Counting pairs by their shells: a lower bound on the ground-state energy of Sr²⁷⁺

In Sr²⁷⁺, 11 electrons move around a fixed nucleus of charge Z = 38. In atomic units their nonrelativistic Hamiltonian is H = Σ h_i + Σ 1/r_ij, with h = −½∇² − Z/r and the second sum over the 55 pairs. We bound the ground-state energy E in the continuum, by reducing H to a function of how many electrons are in each hydrogenic shell. Working is shown rounded, but the final bounds have been verified in exact and interval arithmetic. Bounds on E are rounded outwards, and the windows between them come from the printed numbers. Some other working uses unrounded values, so its last digits may not match, and a number printed as zero may only be small.

The shells K, L, M, N, O, … of h have n = 1, 2, 3, 4, 5, …, levels −722/n², and room for 2n² electrons. An electron in the continuum has h ≥ 0, so it does no better than one in a high shell. Without any repulsion the lowest occupation is K²L⁸M, with the energy −722(2 + 8/4 + 1/9) = −2968.2. From above, the hydrogenic state 1s² 2s² 2p⁶ 3s ²S adds a repulsion of 366.2. Its orbitals do better with the separate charges 37.6 for 1s, 35.8 for 2s, 34 for 2p and 33.6 for 3s, made orthogonal in order of n, and give E ≤ −2618.8.

A constant repulsion for each type of pair
Name a pair's type A by its two shells, and let Π_A project on the antisymmetric pair states of that type. Let r_A be the largest eigenvalue of r₁₂ within A, and c_AB the norm of its block between A and B. If a state has parts a and b of those types, then with any positive weights y, 2|a||b| ≤ (y_B/y_A)|a|² + (y_A/y_B)|b|². So on any chosen set of types, the matrix of r₁₂ is at most Σ d_A Π_A, with d_A = r_A + Σ c_AB y_B/y_A summed over the other chosen types. Bazley's inequality says that 1/r₁₂ is at least the inverse of that matrix. So 1/r₁₂ ≥ Σ Π_A/d_A, and pairs of the other types keep no repulsion. Then E is at least the lowest energy of any occupation of the shells. Electrons beyond the shells of those types do best to fill the next shells in order, so we consider only occupations in which they do. Each type that we add raises the d of the others.

We quote r and c for Z = 1, rounded up, so that a pair's repulsion is Z/d. Roughly, r² is the sum of the two shells' mean square radii, and the root mean square radius of an s orbital is n√((5n² + 1)/2), or 1.73 for K, 6.48 for L, 14.4 for M and 25.5 for N. If only one occupation mattered, with p_A pairs of type A, the best y_A would be proportional to √p_A/d_A. For each try we optimize the weights against all occupations, to two digits and between 0.000001 and 1.

To choose which types to try at each step, we take the four lowest occupations, less any that lie above the lowest by more than 3% of the window between our two bounds. We rank the types that keep no repulsion in them by their total number of pairs divided by √(n⁴ + n′⁴), a rough measure of r for the shells n and n′. We try adding each of the top three, and the top two together, as far as there are that many. We stop when nothing is left to try, or when every try gains under 0.6% of the window (1.2% if it adds two types).

Start
Take the types within the shells up to L.
type | r | c to the types above | y
KK | 2.19 | – | 0.44
KL | 6.27 | 0.64 | 1
LL | 9.71 | 0.25, 0.88 | 0.9
The lowest occupation is K²L⁸M, at −2968.2 + 38(1/4.16 + 16/7.34 + 28/10.81) = −2777.9. Next come K²L⁷M² at −2712.5 and K²L⁶M³ at −2643.7. In K²L⁸M the couplings cost most for KL, whose d is 6.27 + (0.64·0.44 + 0.88·0.9)/1 = 7.34.

Step 1
In K²L⁸M, the pairs that keep no repulsion are 2 KM and 8 LM.

When both of a type's shells are full, each of its pair states is occupied exactly once, so the mean eigenvalue of r₁₂ can replace the largest. That follows from keeping the block of r₁₂ as a matrix and using the convexity of 1/x. The means are 5.55 for KL and 7.72 for LL.

Some couplings are forbidden by the Pauli principle. In K²L⁸M, a pair of type KL can't become LL. A pair's set of types may depend on the other electrons' shells, since those commute with everything that acts on the pair. So we can leave out any type for which they leave no room, and its coupling with it. An outer type then pays nothing for its coupling to a full inner shell, so the weights should fall steeply outwards, until an occupation with an inner hole comes down level with the lowest.
try | r | lowest occupations, within 0.4 | gain
add KM | 13.62 | K²L⁸M | 0.1
add LM | 16.81 | K²L⁸M | 4.2
add KM and LM | 13.62 and 16.81 | K²L⁸M | 4.3
use the means | – | K²L⁸M | 31.5
drop the forbidden couplings | – | K²L⁸M | 33.5
So we drop the forbidden couplings. The weights become 0.44 for KK, 1 for KL and 0.9 for LL. The lowest occupation is K²L⁸M, at −2968.2 + 38(1/2.19 + 16/6.27 + 28/9.71) = −2744.3. Next come K²L⁷M² at −2700.0 and K²L⁶M³ at −2635.2.

Step 2
In K²L⁸M, the pairs that keep no repulsion are 2 KM and 8 LM.
try | r | lowest occupations, within 0.4 | gain
add KM | 13.62 | K²L⁸M | 5.6
add LM | 16.81 | K²L⁸M | 18.1
add KM and LM | 13.62 and 16.81 | K²L⁸M | 23.7
use the means | – | K²L⁸M | 40.8
So we use the means. The weights become 0.44 for KK, 1 for KL and 0.9 for LL. The lowest occupation is K²L⁸M, at −2968.2 + 38(1/2.19 + 16/5.55 + 28/7.72) = −2703.5. Next come K²L⁷M² at −2700.0 and K²L⁶M³ at −2635.2.

Step 3
In K²L⁸M, the pairs that keep no repulsion are 2 KM and 8 LM.
try | r | lowest occupations, within 0.4 | gain
add KM | 13.62 | K²L⁸M | 5.6
add LM | 16.81 | K²L⁸M and K²L⁷M² | 18.1
add KM and LM | 13.62 and 16.81 | K²L⁸M and K²L⁷M² | 22.9
Going by the gain for each type added, we add LM. Of the chosen types, it couples most to LL (c = 2.49) and KL (c = 0.42). The weights become 1 for KK, 0.23 for KL, 0.015 for LL and 0.000001 for LM. The lowest occupation is K²L⁸M, at −2968.2 + 38(1/2.19 + 16/5.55 + 28/7.72 + 8/16.81) = −2685.4. Next come K²L⁷M² at −2685.4 and K²L⁸N at −2668.4.

Step 4
In K²L⁸M, the pairs that keep no repulsion are 2 KM.
try | r | lowest occupations, within 0.4 | gain
add KM | 13.62 | K²L⁸M and K²L⁷M² | 4.8
add MM | 23.32 | K²L⁸M and K²L⁷M² | −0.1
add KM and MM | 13.62 and 23.32 | K²L⁷M² and K²L⁸M | 4.7
A negative gain comes only from our limits on the weights, since a new type with y → 0 would cost nothing. Going by the gain for each type added, we add KM. Of the chosen types, it couples most to KL (c = 1.82) and LM (c = 0.71). The weights become 1 for KK, 0.026 for KL, 0.000055 for LL, 0.000001 for KM and 0.000001 for LM. The lowest occupation is K²L⁸M, at −2968.2 + 38(1/2.19 + 16/5.55 + 28/7.77 + 2/13.62 + 8/16.81) = −2680.6. Next come K²L⁷M² at −2680.6 and K²L⁸N at −2669.2.

Step 5
In K²L⁷M², the pairs that keep no repulsion are 1 MM.
try | r | lowest occupations, within 0.4 | gain
add MM | 23.32 | K²L⁷M² and K²L⁸M | −0.1
Nothing here helps, so we stop.

The proof
These are the types that we have chosen.
type | r | c to the types above | y
KK | 2.19 | – | 1
KL | 6.27 | 0.64 | 0.026
LL | 9.71 | 0.25, 0.88 | 0.000055
KM | 13.62 | 0.27, 1.82, 0.41 | 0.000001
LM | 16.81 | 0.16, 0.42, 2.49, 0.71 | 0.000001
There are finitely many occupations to compare, and K²L⁸M is the lowest of them all. So −2680.7 ≤ E ≤ −2618.8, a window of 61.9.

Where the repulsion went
The hydrogenic state's repulsion is 366.2. Replacing ⟨1/r₁₂⟩ by 1/⟨r₁₂⟩ in each of its pair states leaves 293.8. Using one distance for each type leaves 288.4. Paying for the couplings leaves 287.6.

A second case, with the same method and notation
In Sr²³⁺, 15 electrons move around a fixed nucleus of charge Z = 38. In atomic units their nonrelativistic Hamiltonian is H = Σ h_i + Σ 1/r_ij, with h = −½∇² − Z/r and the second sum over the 105 pairs. We bound the ground-state energy E in the continuum, by reducing H to a function of how many electrons are in each hydrogenic shell.

The shells K, L, M, N, O, … of h have n = 1, 2, 3, 4, 5, …, levels −722/n², and room for 2n² electrons. Without any repulsion the lowest occupation is K²L⁸M⁵, with the energy −722(2 + 8/4 + 5/9) = −3289.1. From above, the hydrogenic state 1s² 2s² 2p⁶ 3s² 3p³ ⁴S° adds a repulsion of 530.1. Its orbitals do better with the separate charges 37.6 for 1s, 35.9 for 2s, 34 for 2p, 33.1 for 3s and 31 for 3p, made orthogonal in order of n, and give E ≤ −2792.0.

We quote r and c for Z = 1, rounded up, so that a pair's repulsion is Z/d. Roughly, r² is the sum of the two shells' mean square radii, and the root mean square radius of an s orbital is n√((5n² + 1)/2), or 1.73 for K, 6.48 for L, 14.4 for M and 25.5 for N.

Start
Take the types within the shells up to L.
type | r | c to the types above | y
KK | 2.19 | – | 0.44
KL | 6.27 | 0.64 | 1
LL | 9.71 | 0.25, 0.88 | 0.9
The lowest occupation is K²L⁸M⁵, at −3289.1 + 38(1/4.16 + 16/7.34 + 28/10.81) = −3098.7. Next come K²L⁷M⁶ at −3033.4 and K²L⁶M⁷ at −2964.6. In K²L⁸M⁵ the couplings cost most for KL, whose d is 6.27 + (0.64·0.44 + 0.88·0.9)/1 = 7.34.

Step 1
In K²L⁸M⁵, the pairs that keep no repulsion are 10 KM, 40 LM and 10 MM.

When both of a type's shells are full, each of its pair states is occupied exactly once, so the mean eigenvalue of r₁₂ can replace the largest. The means are 5.55 for KL and 7.72 for LL.

Some couplings are forbidden by the Pauli principle. In K²L⁸M⁵, a pair of type KL can't become LL.
try | r | lowest occupations, within 0.5 | gain
add KM | 13.62 | K²L⁸M⁵ | 10.5
add LM | 16.81 | K²L⁸M⁵ | 55.0
add MM | 23.32 | K²L⁸M⁵ | 9.8
add KM and LM | 13.62 and 16.81 | K²L⁸M⁵ | 63.9
use the means | – | K²L⁸M⁵ | 31.5
drop the forbidden couplings | – | K²L⁸M⁵ | 33.5
Going by the gain for each type added, we add LM. Of the chosen types, it couples most to LL (c = 2.49) and KL (c = 0.42). The weights become 0.43 for KK, 1 for KL, 0.77 for LL and 0.56 for LM. The lowest occupation is K²L⁸M⁵, at −3289.1 + 38(1/4.33 + 16/7.46 + 28/12.80 + 40/21.11) = −3043.7. Next come K²L⁸M⁴N at −3023.0 and K²L⁸M³N² at −3002.3.

Step 2
In K²L⁸M⁵, the pairs that keep no repulsion are 10 KM and 10 MM.
try | r | lowest occupations, within 0.5 | gain
add KM | 13.62 | K²L⁸M⁵ | 8.8
add MM | 23.32 | K²L⁸M⁵ | 4.9
add KM and MM | 13.62 and 23.32 | K²L⁸M⁵ | 13.6
use the means | – | K²L⁸M⁵ | 25.0
drop the forbidden couplings | – | K²L⁸M⁵ and K²L⁷M⁶ | 67.1
So we drop the forbidden couplings. The weights become 1 for KK, 0.053 for KL, 0.000015 for LL and 0.000001 for LM. The lowest occupation is K²L⁸M⁵, at −3289.1 + 38(1/2.19 + 16/6.27 + 28/9.88 + 40/16.81) = −2976.6. Next come K²L⁷M⁶ at −2976.6 and K²L⁸M⁴N at −2959.6.

Step 3
In K²L⁸M⁵, the pairs that keep no repulsion are 10 KM and 10 MM.
try | r | lowest occupations, within 0.5 | gain
add KM | 13.62 | K²L⁸M⁵ and K²L⁷M⁶ | 24.4
add MM | 23.32 | K²L⁸M⁵ and K²L⁷M⁶ | 14.6
add KM and MM | 13.62 and 23.32 | K²L⁸M⁵ and K²L⁷M⁶ | 38.3
use the means | – | K²L⁸M⁵ and K²L⁷M⁶ | 30.0
Going by the gain for each type added, we use the means. The weights become 1 for KK, 0.09 for KL, 0.0000032 for LL and 0.000001 for LM. The lowest occupation is K²L⁸M⁵, at −3289.1 + 38(1/2.19 + 16/5.55 + 28/8.50 + 40/16.81) = −2946.6. Next come K²L⁷M⁶ at −2946.6 and K²L⁸M⁴N at −2929.6. In K²L⁸M⁵ the couplings cost most for LL, whose d is 7.72 + (2.49·0.000001)/0.0000032 = 8.50.

Step 4
In K²L⁸M⁵, the pairs that keep no repulsion are 10 KM and 10 MM.
try | r | lowest occupations, within 0.5 | gain
add KM | 13.62 | K²L⁷M⁶ and K²L⁸M⁵ | 18.7
add MM | 23.32 | K²L⁸M⁵ and K²L⁷M⁶ | 12.9
add KM and MM | 13.62 and 23.32 | K²L⁷M⁶ and K²L⁸M⁵ | 31.3
Going by the gain for each type added, we add KM. Of the chosen types, it couples most to KL (c = 1.82) and LM (c = 0.71). The weights become 1 for KK, 0.0026 for KL, 0.0000025 for LL, 0.00046 for KM and 0.000001 for LM. The lowest occupation is K²L⁷M⁶, at −3188.8 + 38(1/2.19 + 14/6.59 + 21/10.71 + 12/23.91 + 42/23.04) = −2927.9. Next come K²L⁸M⁵ at −2927.8 and K²L⁸M⁴N at −2916.4.

Step 5
In K²L⁷M⁶, the pairs that keep no repulsion are 15 MM.
try | r | lowest occupations, within 0.5 | gain
add MM | 23.32 | K²L⁷M⁶ and K²L⁸M⁵ | 12.6
So we add MM. Of the chosen types, it couples most to LM (c = 2.76) and LL (c = 1.26). The weights become 1 for KK, 0.0061 for KL, 0.000012 for LL, 0.00099 for KM, 0.0000047 for LM and 0.000001 for MM. The lowest occupation is K²L⁷M⁶, at −3188.8 + 38(1/2.19 + 14/6.57 + 21/10.79 + 12/24.84 + 42/23.75 + 15/36.29) = −2915.3. Next come K²L⁸M⁵ at −2915.3 and K²L⁸M⁴N at −2909.8.

The proof
These are the types that we have chosen.
type | r | c to the types above | y
KK | 2.19 | – | 1
KL | 6.27 | 0.64 | 0.0061
LL | 9.71 | 0.25, 0.88 | 0.000012
KM | 13.62 | 0.27, 1.82, 0.41 | 0.00099
LM | 16.81 | 0.16, 0.42, 2.49, 0.71 | 0.0000047
MM | 23.32 | 0.05, 0.16, 1.26, 0.40, 2.76 | 0.000001
There are finitely many occupations to compare, and K²L⁷M⁶ is the lowest of them all. So −2915.4 ≤ E ≤ −2792.0, a window of 123.4.

Where the repulsion went
The hydrogenic state's repulsion is 530.1. Replacing ⟨1/r₁₂⟩ by 1/⟨r₁₂⟩ in each of its pair states leaves 425.3. Using one distance for each type leaves 399.3. Paying for the couplings leaves 373.8.

A third case, with the same method and notation
In Sr¹⁹⁺, 19 electrons move around a fixed nucleus of charge Z = 38. In atomic units their nonrelativistic Hamiltonian is H = Σ h_i + Σ 1/r_ij, with h = −½∇² − Z/r and the second sum over the 171 pairs. We bound the ground-state energy E in the continuum, by reducing H to a function of how many electrons are in each hydrogenic shell.

The shells K, L, M, N, O, … of h have n = 1, 2, 3, 4, 5, …, levels −722/n², and room for 2n² electrons. Without any repulsion the lowest occupation is K²L⁸M⁹, with the energy −722(2 + 8/4 + 9/9) = −3610.0. From above, the hydrogenic state 1s² 2s² 2p⁶ 3s² 3p⁶ 3d ²D adds a repulsion of 744.9. Its orbitals do better with the separate charges 37.6 for 1s, 35.8 for 2s, 34.1 for 2p, 32.6 for 3s, 30.2 for 3p and 26.7 for 3d, made orthogonal in order of n, and give E ≤ −2926.2.

Start
Take the types that occur in K²L⁸M⁹.
type | r | c to the types above | y
KK | 2.19 | – | 0.46
KL | 6.27 | 0.64 | 1
LL | 9.71 | 0.25, 0.88 | 0.76
KM | 13.62 | 0.27, 1.82, 0.41 | 0.44
LM | 16.81 | 0.16, 0.42, 2.49, 0.71 | 0.84
MM | 23.32 | 0.05, 0.16, 1.26, 0.40, 2.76 | 0.39
The lowest occupation is K²L⁸M⁹, at −3610.0 + 38(1/4.59 + 16/8.45 + 28/14.66 + 18/20.46 + 72/21.30 + 36/32.64) = −3253.4. Next come K²L⁸M⁸N at −3245.6 and K²L⁸M⁷N² at −3236.6. In K²L⁸M⁹ the couplings cost most for LL, whose d is 9.71 + (0.25·0.46 + 0.88·1 + 0.41·0.44 + 2.49·0.84 + 1.26·0.39)/0.76 = 14.66.

Step 1
In K²L⁸M⁸N, the pairs that keep no repulsion are 2 KN, 8 LN and 8 MN.

When both of a type's shells are full, each of its pair states is occupied exactly once, so the mean eigenvalue of r₁₂ can replace the largest. The means are 5.55 for KL and 7.72 for LL.

Some couplings are forbidden by the Pauli principle. In K²L⁸M⁹, a pair of type MM can't become LM.
try | r | lowest occupations, within 0.7 | gain
add KN | 24.07 | K²L⁸M⁹ | 0.0
add LN | 26.99 | K²L⁸M⁹ | 0.0
add MN | 33.43 | K²L⁸M⁹ | 0.0
add LN and MN | 26.99 and 33.43 | K²L⁸M⁹ | 0.0
use the means | – | K²L⁸M⁹ | 19.3
drop the forbidden couplings | – | K²L⁸M⁸N and K²L⁷M¹⁰ | 113.2
So we drop the forbidden couplings. The weights become 1 for KK, 0.0054 for KL, 0.0000086 for LL, 0.0011 for KM, 0.000004 for LM and 0.000001 for MM. The lowest occupation is K²L⁸M⁸N, at −3574.9 + 38(1/2.19 + 16/6.64 + 28/11.01 + 16/13.62 + 64/17.50 + 28/23.32) = −3140.2. Next come K²L⁷M¹⁰ at −3140.0 and K²L⁸M⁷N² at −3139.4. In K²L⁸M⁸N the couplings cost most for LL, whose d is 9.71 + (2.49·0.000004 + 1.26·0.000001)/0.0000086 = 11.01.

Step 2
In K²L⁸M⁸N, the pairs that keep no repulsion are 2 KN, 8 LN and 8 MN.
try | r | lowest occupations, within 0.7 | gain
add KN | 24.07 | K²L⁸M⁸N, K²L⁷M¹⁰ and K²L⁸M⁹ | 0.1
add LN | 26.99 | K²L⁷M¹⁰, K²L⁸M⁹ and K²L⁸M⁸N | 0.0
add MN | 33.43 | K²L⁷M¹⁰, K²L⁸M⁹ and K²L⁸M⁸N | 0.2
add LN and MN | 26.99 and 33.43 | K²L⁷M¹⁰, K²L⁸M⁸N and K²L⁸M⁹ | 0.1
use the means | – | K²L⁸M⁸N, K²L⁷M¹⁰ and K²L⁸M⁹ | 13.8
So we use the means. The weights become 1 for KK, 0.0033 for KL, 0.0000034 for LL, 0.0012 for KM, 0.0000025 for LM and 0.000001 for MM. The lowest occupation is K²L⁸M⁸N, at −3574.9 + 38(1/2.19 + 16/6.21 + 28/9.92 + 16/13.62 + 64/17.91 + 28/23.32) = −3126.4. Next come K²L⁷M¹⁰ at −3126.4 and K²L⁸M⁹ at −3125.9. In K²L⁸M⁸N the couplings cost most for LL, whose d is 7.72 + (2.49·0.0000025 + 1.26·0.000001)/0.0000034 = 9.92.

Step 3
In K²L⁸M⁸N, the pairs that keep no repulsion are 2 KN, 8 LN and 8 MN.
try | r | lowest occupations, within 0.7 | gain
add KN | 24.07 | K²L⁷M¹⁰, K²L⁸M⁸N and K²L⁸M⁹ | 0.0
add LN | 26.99 | K²L⁷M¹⁰, K²L⁸M⁸N and K²L⁸M⁹ | −0.4
add MN | 33.43 | K²L⁷M¹⁰, K²L⁸M⁹ and K²L⁸M⁸N | −0.4
add LN and MN | 26.99 and 33.43 | K²L⁷M¹⁰, K²L⁸M⁹ and K²L⁸M⁸N | −0.4
A negative gain comes only from our limits on the weights, since a new type with y → 0 would cost nothing. Nothing here helps, so we stop.

The proof
These are the types that we have chosen.
type | r | c to the types above | y
KK | 2.19 | – | 1
KL | 6.27 | 0.64 | 0.0033
LL | 9.71 | 0.25, 0.88 | 0.0000034
KM | 13.62 | 0.27, 1.82, 0.41 | 0.0012
LM | 16.81 | 0.16, 0.42, 2.49, 0.71 | 0.0000025
MM | 23.32 | 0.05, 0.16, 1.26, 0.40, 2.76 | 0.000001
There are finitely many occupations to compare, and K²L⁸M⁸N is the lowest of them all. So −3126.5 ≤ E ≤ −2926.2, a window of 200.3.

Where the repulsion went
The hydrogenic state's repulsion is 744.9. Replacing ⟨1/r₁₂⟩ by 1/⟨r₁₂⟩ in each of its pair states leaves 599.0. Using one distance for each type leaves 536.4. Paying for the couplings leaves 484.1. The occupation K²L⁸M⁸N then lies another 0.5 below K²L⁸M⁹.

A fourth case, with the same method and notation
In Sr⁵⁺, 33 electrons move around a fixed nucleus of charge Z = 38. In atomic units their nonrelativistic Hamiltonian is H = Σ h_i + Σ 1/r_ij, with h = −½∇² − Z/r and the second sum over the 528 pairs. We bound the ground-state energy E in the continuum, by reducing H to a function of how many electrons are in each hydrogenic shell.

The shells K, L, M, N, O, … of h have n = 1, 2, 3, 4, 5, …, levels −722/n², and room for 2n² electrons. Without any repulsion the lowest occupation is K²L⁸M¹⁸N⁵, with the energy −722(2 + 8/4 + 18/9 + 5/16) = −4558. From above, the hydrogenic state 1s² 2s² 2p⁶ 3s² 3p⁶ 3d¹⁰ 4s² 4p³ ⁴S° adds a repulsion of 1719. Its orbitals do better with the separate charges 37.5 for 1s, 35.5 for 2s, 33.7 for 2p, 31.5 for 3s, 28.4 for 3p, 22.3 for 3d, 25.9 for 4s and 22.2 for 4p, made orthogonal in order of n, and give E ≤ −3101.

We quote r and c for Z = 1, rounded up, so that a pair's repulsion is Z/d. Roughly, r² is the sum of the two shells' mean square radii, and the root mean square radius of an s orbital is n√((5n² + 1)/2), or 1.73 for K, 6.48 for L, 14.4 for M, 25.5 for N and 39.7 for O.

Start
Take the types that occur in K²L⁸M¹⁸N⁵.
type | r | c to the types above | y
KK | 2.19 | – | 0.36
KL | 6.27 | 0.64 | 0.77
LL | 9.71 | 0.25, 0.88 | 0.5
KM | 13.62 | 0.27, 1.82, 0.41 | 0.57
LM | 16.81 | 0.16, 0.42, 2.49, 0.71 | 1
MM | 23.32 | 0.05, 0.16, 1.26, 0.40, 2.76 | 0.74
KN | 24.07 | 0.17, 0.77, 0.20, 3.78, 0.36, 0.16 | 0.061
LN | 26.99 | 0.10, 0.24, 1.05, 0.44, 3.80, 1.84, 0.73 | 0.12
MN | 33.43 | 0.05, 0.12, 0.78, 0.21, 1.65, 5.37, 0.30, 2.25 | 0.26
NN | 42.95 | 0.02, 0.05, 0.26, 0.11, 0.64, 3.13, 0.25, 1.17, 5.63 | 0.000066
The lowest occupation is K²L⁸M¹⁸N⁵, at −4558 + 38(1/4.98 + 16/9.33 + 28/19.24 + 36/18.97 + 144/21.79 + 153/30.60 + 10/82.31 + 40/83.56 + 90/58.56 + 10/72983.10) = −3835. Next come K²L⁸M¹⁸N⁴O at −3835 and K²L⁸M¹⁸N³O² at −3835. In K²L⁸M¹⁸N⁵ the couplings cost most for LM, whose d is 16.81 + (0.16·0.36 + 0.42·0.77 + 2.49·0.5 + 0.71·0.57 + 2.76·0.74 + 0.36·0.061 + 3.80·0.12 + 1.65·0.26 + 0.64·0.000066)/1 = 21.79.

Step 1
In K²L⁸M¹⁸N⁴O, the pairs that keep no repulsion are 2 KO, 8 LO, 18 MO and 4 NO.

When both of a type's shells are full, each of its pair states is occupied exactly once, so the mean eigenvalue of r₁₂ can replace the largest. The means are 5.55 for KL, 7.72 for LL, 11.62 for KM, 12.74 for LM and 16.51 for MM.

Some couplings are forbidden by the Pauli principle. In K²L⁸M¹⁸N⁵, a pair of type NN can't become MN.
try | r | lowest occupations, within 2 | gain
add LO | 40.34 | K²L⁸M¹⁸N⁵, K²L⁸M¹⁸N⁴O, K²L⁸M¹⁸N³O² and 3 more | 0
add MO | 46.49 | K²L⁸M¹⁸N⁵, K²L⁸M¹⁸N⁴O, K²L⁸M¹⁸N³O² and 3 more | 1
add NO | 56.08 | K²L⁸M¹⁸N⁵, K²L⁸M¹⁸N⁴O, K²L⁸M¹⁸N³O² and 3 more | 0
add LO and MO | 40.34 and 46.49 | K²L⁸M¹⁸N⁵, K²L⁸M¹⁸N⁴O, K²L⁸M¹⁸N³O² and 3 more | 1
use the means | – | K²L⁸M¹⁷N⁴O², K²L⁸M¹⁷N⁵O, K²L⁸M¹⁷N³O³ and 4 more | 23
drop the forbidden couplings | – | K²L⁷M¹⁷N⁶O, K²L⁸M¹⁷O⁶, K²L⁷M¹⁷N⁵O² and 9 more | 166
So we drop the forbidden couplings. The weights become 1 for KK, 0.0045 for KL, 0.000042 for LL, 0.0022 for KM, 0.000042 for LM, 0.000025 for MM, 0.00021 for KN, 0.0000046 for LN, 0.0000072 for MN and 0.000001 for NN. The lowest occupation is K²L⁷M¹⁷N⁶O, at −4371 + 38(1/2.19 + 14/7.21 + 21/12.45 + 34/17.72 + 119/21.66 + 136/29.97 + 12/80.27 + 42/75.05 + 102/63.92 + 15/115.75) = −3669. Next come K²L⁸M¹⁷O⁶ at −3669 and K²L⁷M¹⁷N⁵O² at −3669. In K²L⁷M¹⁷N⁶O the couplings cost most for LM, whose d is 16.81 + (2.49·0.000042 + 2.76·0.000025 + 3.80·0.0000046 + 1.65·0.0000072 + 0.64·0.000001)/0.000042 = 21.66.

Step 2
In K²L⁷M¹⁷N⁶O, the pairs that keep no repulsion are 2 KO, 7 LO, 17 MO and 6 NO.
try | r | lowest occupations, within 2 | gain
add KO | 37.54 | K²L⁷M¹⁷N⁶O, K²L⁸M¹⁷O⁶, K²L⁷M¹⁷N⁷ and 6 more | 3
add LO | 40.34 | K²L⁷M¹⁷N⁶O, K²L⁸M¹⁷O⁶, K²L⁷M¹⁷N⁷ and 9 more | 7
add MO | 46.49 | K²L⁸M¹⁶N⁷, K²L⁷M¹⁷N⁷, K²L⁸M¹⁶N⁶O and 10 more | 10
add LO and MO | 40.34 and 46.49 | K²L⁷M¹⁷N⁷, K²L⁸M¹⁷N³O³, K²L⁸M¹⁷N²O⁴ and 11 more | 11
use the means | – | K²L⁷M¹⁶N⁸, K²L⁷M¹⁷N³O⁴, K²L⁸M¹⁶O⁷ and 11 more | 6
Going by the gain for each type added, we add MO. Of the chosen types, it couples most to MN (c = 6.73) and NN (c = 4.39). The weights become 1 for KK, 0.0022 for KL, 0.000021 for LL, 0.0012 for KM, 0.000022 for LM, 0.000014 for MM, 0.00021 for KN, 0.0000048 for LN, 0.0000059 for MN, 0.000001 for NN and 0.0000012 for MO. The lowest occupation is K²L⁸M¹⁶N⁷, at −4487 + 38(1/2.19 + 16/7.34 + 28/13.66 + 32/14.29 + 128/19.92 + 120/25.99 + 14/45.69 + 56/53.23 + 112/48.50 + 21/125.25) = −3659. Next come K²L⁷M¹⁷N⁷ at −3659 and K²L⁸M¹⁶N⁶O at −3659.

Step 3
In K²L⁸M¹⁶N⁶O, the pairs that keep no repulsion are 2 KO, 8 LO and 6 NO.
try | r | lowest occupations, within 2 | gain
add KO | 37.54 | K²L⁷M¹⁷N⁷, K²L⁸M¹⁷N²O⁴, K²L⁸M¹⁷NO⁵ and 10 more | 0
add LO | 40.34 | K²L⁷M¹⁷N⁷, K²L⁸M¹⁷N³O³, K²L⁸M¹⁷N²O⁴ and 11 more | 1
add NO | 56.08 | K²L⁷M¹⁷N⁷, K²L⁸M¹⁷NO⁵, K²L⁸M¹⁷O⁶ and 7 more | 0
add LO and NO | 40.34 and 56.08 | K²L⁷M¹⁷N⁷, K²L⁸M¹⁷N²O⁴, K²L⁸M¹⁷NO⁵ and 9 more | 0
use the means | – | K²L⁷M¹⁷N⁶O, K²L⁸M¹⁶N⁴O³, K²L⁷M¹⁷N⁵O² and 12 more | 5
So we use the means. The weights become 1 for KK, 0.002 for KL, 0.000015 for LL, 0.0012 for KM, 0.00002 for LM, 0.000015 for MM, 0.00027 for KN, 0.0000044 for LN, 0.0000067 for MN, 0.000001 for NN and 0.0000011 for MO. The lowest occupation is K²L⁷M¹⁷N⁶O, at −4371 + 38(1/2.19 + 14/7.48 + 21/13.74 + 34/17.52 + 119/22.22 + 136/30.31 + 12/46.62 + 42/51.98 + 102/53.80 + 15/103.45 + 17/144.64) = −3654. Next come K²L⁸M¹⁶N⁴O³ at −3654 and K²L⁷M¹⁷N⁵O² at −3654. In K²L⁷M¹⁷N⁶O the couplings cost most for LM, whose d is 16.81 + (2.49·0.000015 + 2.76·0.000015 + 3.80·0.0000044 + 1.65·0.0000067 + 0.64·0.000001 + 0.90·0.0000011)/0.00002 = 22.22.

Step 4
In K²L⁷M¹⁷N⁶O, the pairs that keep no repulsion are 2 KO, 7 LO and 6 NO.
try | r | lowest occupations, within 2 | gain
add KO | 37.54 | K²L⁷M¹⁷N⁶O, K²L⁸M¹⁷O⁶, K²L⁷M¹⁷N⁵O² and 13 more | 0
add LO | 40.34 | K²L⁷M¹⁷N⁶O, K²L⁸M¹⁶N⁵O², K²L⁸M¹⁶N⁴O³ and 12 more | 0
add NO | 56.08 | K²L⁷M¹⁷N⁷, K²L⁷M¹⁷N⁶O, K²L⁸M¹⁶N⁴O³ and 14 more | 0
add LO and NO | 40.34 and 56.08 | K²L⁷M¹⁷N⁷, K²L⁷M¹⁷N⁶O, K²L⁸M¹⁷O⁶ and 12 more | 0
The gain is small, so we stop.

The proof
These are the types that we have chosen.
type | r | c to the types above | y
KK | 2.19 | – | 1
KL | 6.27 | 0.64 | 0.002
LL | 9.71 | 0.25, 0.88 | 0.000015
KM | 13.62 | 0.27, 1.82, 0.41 | 0.0012
LM | 16.81 | 0.16, 0.42, 2.49, 0.71 | 0.00002
MM | 23.32 | 0.05, 0.16, 1.26, 0.40, 2.76 | 0.000015
KN | 24.07 | 0.17, 0.77, 0.20, 3.78, 0.36, 0.16 | 0.00027
LN | 26.99 | 0.10, 0.24, 1.05, 0.44, 3.80, 1.84, 0.73 | 0.0000044
MN | 33.43 | 0.05, 0.12, 0.78, 0.21, 1.65, 5.37, 0.30, 2.25 | 0.0000067
NN | 42.95 | 0.02, 0.05, 0.26, 0.11, 0.64, 3.13, 0.25, 1.17, 5.63 | 0.000001
MO | 46.49 | 0.03, 0.09, 0.47, 0.14, 0.90, 2.18, 0.19, 1.77, 6.73, 4.39 | 0.0000011
There are finitely many occupations to compare, and K²L⁷M¹⁷N⁶O is the lowest of them all. So −3655 ≤ E ≤ −3101, a window of 554.

Where the repulsion went
The hydrogenic state's repulsion is 1719. Replacing ⟨1/r₁₂⟩ by 1/⟨r₁₂⟩ in each of its pair states leaves 1398. Using one distance for each type leaves 1347. Paying for the couplings leaves 1231. The occupation K²L⁷M¹⁷N⁶O then lies another 327 below K²L⁸M¹⁸N⁵.